Zero-point isotope shift between ²³Na²⁰⁶Pb and ²³Na²⁰⁸Pb

The ²Π state of ²³Na²⁰⁶Pb, not rotating and with electron spin ignored, is modelled in cm⁻¹ on the whole line by

H = −0.61695665 d²/dx² + V, V = 10940y² + 600y⁴ − 200y⁵, y = 1 − e⁻ˣ < 1.

Here x = 0.87(r − 3.098) for a bond length r in Å, and the reduced mass 20.68142 u gives the kinetic coefficient K = 0.61695665. V was fitted to B3LYP/def2-TZVPP energies from 2.74 to 3.63 Å (rms error 0.3 cm⁻¹ about its unrounded minimum) and made to keep a single well outside that range; the rounded numbers define H.

For ²³Na²⁰⁸Pb (reduced mass 20.70143 u) V is the same and K = 0.6163603. With E(K) the lowest eigenvalue, bound Δ = E(0.61695665) − E(0.6163603), and the rms spread of r in ²³Na²⁰⁶Pb. All claims are about this model, not about experiment.

Bounds, including derived ones and any figure marked "at least", are rounded outwards (lower ones down, upper ones up). Percentages of Δ come from the printed bounds, and ⟨V⟩ is the printed upper bound less the kinetic energy.

Sturm's theorem gives V ≥ 10944y² − 0.007, a Morse curve, so at each K used below

E(K) ≥ √(10944K) − K/4 − 0.007.

This is 82.0091 for ²³Na²⁰⁶Pb and 81.9695 for ²³Na²⁰⁸Pb. The state exp(−px − be⁻ˣ) has kinetic energy Kp/2. For ²³Na²⁰⁶Pb, p = 132.7 and b = 133.2 give 40.9350737 and ⟨V⟩ ≈ 41.0914185, so E ≤ 82.0264922, with energy variance 0.003659. For ²³Na²⁰⁸Pb, p = 132.8 and b = 133.3 give 40.9263239 and ⟨V⟩ ≈ 41.0605733, so E ≤ 81.9868972, with energy variance 0.002128. From V ≥ 10900y², the next levels are at least 244.6 and 244.5. Temple's inequality subtracts 0.003659/162.57 and 0.002128/162.51, leaving the lower bounds 82.0264696 and 81.9868840.

Subtracting gives 0.022 ≤ Δ ≤ 0.057 with the Morse bound. But H is linear in K, so E(K) is concave, and the slope Δ/0.00059635 lies between those of chords reaching a distance h further out on either side, to fictitious masses. Errors in E are then multiplied by 0.00059635/h, while curvature costs more as h grows. With h = 0.02, the Morse formula gives E(0.63695665) ≥ 83.3253 and E(0.5963603) ≥ 80.631, so

(83.3253 − 82.0264922)/0.02 ≤ Δ/0.00059635 ≤ (81.9868972 − 80.631)/0.02, or 0.0387 ≤ Δ ≤ 0.0405.

The table repeats this with three grades of bound on E, each also calculated at the fictitious masses. The last multiplies the trial state by a sextic in y (4 ms per mass), which gives [82.0264844, 82.0264845] and [81.9868937, 81.9868938] for the two real ones.

Δ from | Morse | Temple | Temple, 7 functions
subtraction | [0.022, 0.057] | [0.039572, 0.039609] | [0.0395906, 0.0395908]
h = 0.3 | [0.035, 0.047] | [0.035, 0.047] | [0.035, 0.047]
h = 0.09 | [0.0380, 0.0413] | [0.0382, 0.0412] | [0.0382, 0.0412]
h = 0.02 | [0.0387, 0.0405] | [0.03926, 0.03993] | [0.03926, 0.03993]
h = 0.006 | [0.0377, 0.0415] | [0.03948, 0.03970] | [0.03948, 0.03970]
h = 0.001 | [0.029, 0.050] | [0.039552, 0.039625] | [0.039564, 0.039617]

With the Morse bound, chords at h = 0.02 narrow the width from 88% of Δ to 4.5%. With Temple's, subtraction (0.093% of Δ) beats the best chords (0.18%, at h = 0.001). With 7 functions, subtraction (0.00051% of Δ) beats the best chords (0.13%, at h = 0.001). The table's best ends give 0.0395906 ≤ Δ ≤ 0.0395908 cm⁻¹. The harmonic rule √10940·(√0.61695665 − √0.6163603) = 0.0397153 is too high by at least 0.00012; less the Morse term 0.00059635/4 it is 0.0395662, too low by at least 2.4×10⁻⁵.

The slope dE/dK is ⟨−d²/dx²⟩. Chords to K = 0.61695665 ± 0.0006, with 11 functions, put it between 66.356 and 66.389, so Heisenberg's inequality gives Var x ≥ 1/(4·66.389). In the other direction, the sum rule Σₙ(Eₙ − E₀)|x₀ₙ|² = 0.61695665 gives Var x ≤ 0.61695665/(E₁ − E₀). From V ≥ 11000y² − 2, E₂ ≥ 406, and Lehmann's method with 10 functions proves E₁ − E₀ ≥ 163.177. Dividing by the scale 0.87 Å⁻¹, the rms spread of r in ²³Na²⁰⁶Pb lies in [7.053, 7.068] pm. A grid solution has 7.061 pm, with 0.38% of the sum rule beyond n = 1 (both uncertified). The harmonic value 7.04328 pm is too low by at least 0.0097 pm.

Gaps and ratios use the printed bounds unless stated. Intermediate decimals and uncertified values are each rounded from full precision.